Cutting a 12-site piece of the triangular lattice into fragments: lower bounds in the attractive Hubbard model

The sites, with one orbital each, lie on a triangular grid:

       1   2
 3   4   5   6
   7       8   9  10
        11  12

The 19 nearest-neighbour bonds are 1–2, 3–4–5–6, 8–9–10, 11–12, 1–4, 1–5, 2–5, 2–6, 3–7, 4–7, 5–8, 6–8, 6–9, 8–11, 8–12 and 9–12. The Hamiltonian is H = −t Σ hᵢⱼ + U Σ nᵢ↑nᵢ↓, where hᵢⱼ = Σσ (c†ᵢσ cⱼσ + h.c.) hops along a bond. Here t = −1 and U = −6, so energies are in units of |t|.

We bound E₀, the lowest energy of this finite lattice model with six electrons, using interacting pieces of at most six sites.

Bounds are rounded outwards (lower ones down, upper ones up, after a tiny safety margin that can shift even round values). Gaps and percentages come from the printed numbers.

From above, the best determinant found gives −21.402 and a Lanczos vector of spin 0 over 48,400 determinants gives E₀ ≤ −22.484, with a hopping energy of −7.64. For a lower bound, put xᵢ = nᵢ − 1 and qᵢ = xᵢ²/2. Since Σxᵢ = −6, the on-site terms equal −6Σqᵢ + 18, and any multiple μ(Σxᵢ + 6) can be subtracted. If H is cut into pieces, E₀ is at least the sum of their lowest eigenvalues, each taken over all electron numbers N and spins S (Anderson's bound).

Start with the bonds. Each term is shared equally among those of the 19 pieces that contain it. Here μ = −1.8, which leaves a constant of 28.8. Like pieces share a row.

piece | how many | N, S | energy ≥
h₁₂ − 2(q₁ + q₂) + 0.6(x₁ + x₂) | 1 | 2, 0 | −3.237
h₁₄ − 2q₁ − 1.5q₄ + 0.6x₁ + 0.45x₄ | 3 | 2, 0 | −3.070
h₁₅ − 2q₁ − 1.2q₅ + 0.6x₁ + 0.36x₅ | 3 | 2, 0 | −2.983
h₃₄ − 3q₃ − 1.5q₄ + 0.9x₃ + 0.45x₄ | 2 | 0, 0 | −3.601
h₃₇ − 3(q₃ + q₇) + 0.9(x₃ + x₇) | 1 | 0, 0 | −4.801
h₄₅ − 1.5q₄ − 1.2q₅ + 0.45x₄ + 0.36x₅ | 4 | 2, 0 | −2.790
h₅₈ − 1.2(q₅ + q₈) + 0.36(x₅ + x₈) | 1 | 2, 0 | −2.689
h₆₉ − 1.5(q₆ + q₉) + 0.45(x₆ + x₉) | 1 | 2, 0 | −2.887
h₈,₁₁ − 1.2q₈ − 3q₁₁ + 0.36x₈ + 0.9x₁₁ | 1 | 2, 0 | −3.468
h₉,₁₀ − 1.5q₉ − 6q₁₀ + 0.45x₉ + 1.8x₁₀ | 1 | 0, 0 | −6.001
h₁₁,₁₂ − 3q₁₁ − 2q₁₂ + 0.9x₁₁ + 0.6x₁₂ | 1 | 0, 0 | −4.001

So E₀ ≥ 28.8 − 3.237 − 3×3.070 − 3×2.983 − 2×3.601 − 4.801 − 4×2.790 − 2.689 − 2.887 − 3.468 − 6.001 − 4.001 = −34.805. The pieces' ground states disagree: ⟨q₄⟩ is 0.331 in {4, 5} but 0.500 in {4, 7} (the symmetry-averaged trial state has 0.437). Moving a little of a term to the piece where it contributes the higher energy raises the sum.

The next table tunes the shares, then adds a free-electron piece that spans the whole graph (its minimum is −Σ|one-electron levels|), and then lets overlapping pieces trade terms Sᵢ·Sⱼ, xᵢxⱼ and longer hops that cancel in the sum. Each entry has its own tuned μ. A piece that lies inside a larger one is dropped. A linking piece is a bond that those rings miss, with its neighbours if that makes at most six.

pieces | how many | sites in each | equal | tuned | free piece | trades | gap/hopping energy | seconds
bonds | 19 | 2 | −34.672 | −32.167 | −27.225 | −27.225 | 62% | 2.2
stars (a site and its neighbours) | 5 | 5–6 | −24.704 | −23.019 | −23.019 | −22.922 | 5.7% | 11
connected triples | 34 | 3 | −29.986 | −24.772 | −24.772 | −24.701 | 29% | 14
connected sets of four | 61 | 4 | −28.948 | −23.822 | −23.822 | −23.684 | 16% | 140
fused triangles (joined in pairs where they share a bond) with linking pieces | 7 | 3–5 | −25.184 | −23.802 | −23.802 | −23.744 | 16% | 2.6

For the stars, the three steps remove 76%, 0% and 4% of the equal shares' gap.

Here is a whole certificate on the stars, with the shares from the column “tuned” rounded. Here μ = −0.66, which leaves a constant of 21.96. A piece's slack is its mean in the trial state less its bound.

piece | copies | N, S | energy ≥ | slack
h₁₂ + 0.71h₁₄ + 0.91h₁₅ + 0.93h₂₅ + 0.74h₂₆ + 0.7h₄₅ + 0.57h₅₆ + 0.49h₅₈ + 0.16h₆₈ − 5.88q₁ − 5.44q₂ − 1.82q₄ − 6.22q₅ − 1.08q₆ + 0.2q₈ + 0.56x₁ + 0.58x₂ + 0.18x₄ + 0.5x₅ + 0.26x₆ + 0.04x₈ | 1 | 5, 1/2 | −12.687 | 0.185
0.29h₁₄ + 0.09h₁₅ + h₃₄ + h₃₇ + h₄₇ + 0.3h₄₅ − 0.12q₁ − 6(q₃ + q₇) − 4.18q₄ + 0.06q₅ + 0.1x₁ + 0.66(x₃ + x₇) + 0.48x₄ + 0.07x₅ | 1 | 2, 0 | −10.121 | 0.050
0.07(h₂₅ + h₅₈) + 0.26h₂₆ + 0.2(h₅₆ + h₆₈) + 0.24h₆₉ + 0.09h₈₉ − 0.56q₂ − 0.13q₅ − 2.67q₆ − 0.41(q₈ + q₉) + 0.08x₂ + 0.03(x₅ + x₉) + 0.15x₆ + 0.05x₈ | 1 | 4, 0 | −2.554 | 0.091
0.23h₅₆ + 0.44h₅₈ + 0.58h₆₈ + 0.5h₆₉ + 0.7h₈₉ + h₈,₁₁ + h₁₁,₁₂ + 0.85h₈,₁₂ + 0.66h₉,₁₂ + 0.29q₅ − 2.01q₆ − 5.82q₈ − 2.54q₉ − 6q₁₁ − 4.5q₁₂ + 0.06x₅ + 0.2x₆ + 0.5x₈ + 0.24x₉ + 0.66x₁₁ + 0.55x₁₂ | 1 | 5, 1/2 | −12.906 | 0.154
0.06h₆₈ + 0.26h₆₉ + 0.21h₈₉ + 0.15h₈,₁₂ + h₉,₁₀ + 0.34h₉,₁₂ − 0.24q₆ + 0.03q₈ − 3.05q₉ − 6q₁₀ − 1.5q₁₂ + 0.05x₆ + 0.07x₈ + 0.39x₉ + 0.66x₁₀ + 0.11x₁₂ | 1 | 2, 0 | −6.729 | 0.072

So E₀ ≥ 21.96 − 12.687 − 10.121 − 2.554 − 12.906 − 6.729 = −23.037. The slacks add up to 0.552, which is this certificate's gap up to rounding, and 34% of that lies in the piece on {1, 2, 4, 5, 6, 8}. The best entry in the table of all the cuts gives −22.922 ≤ E₀ ≤ −22.484.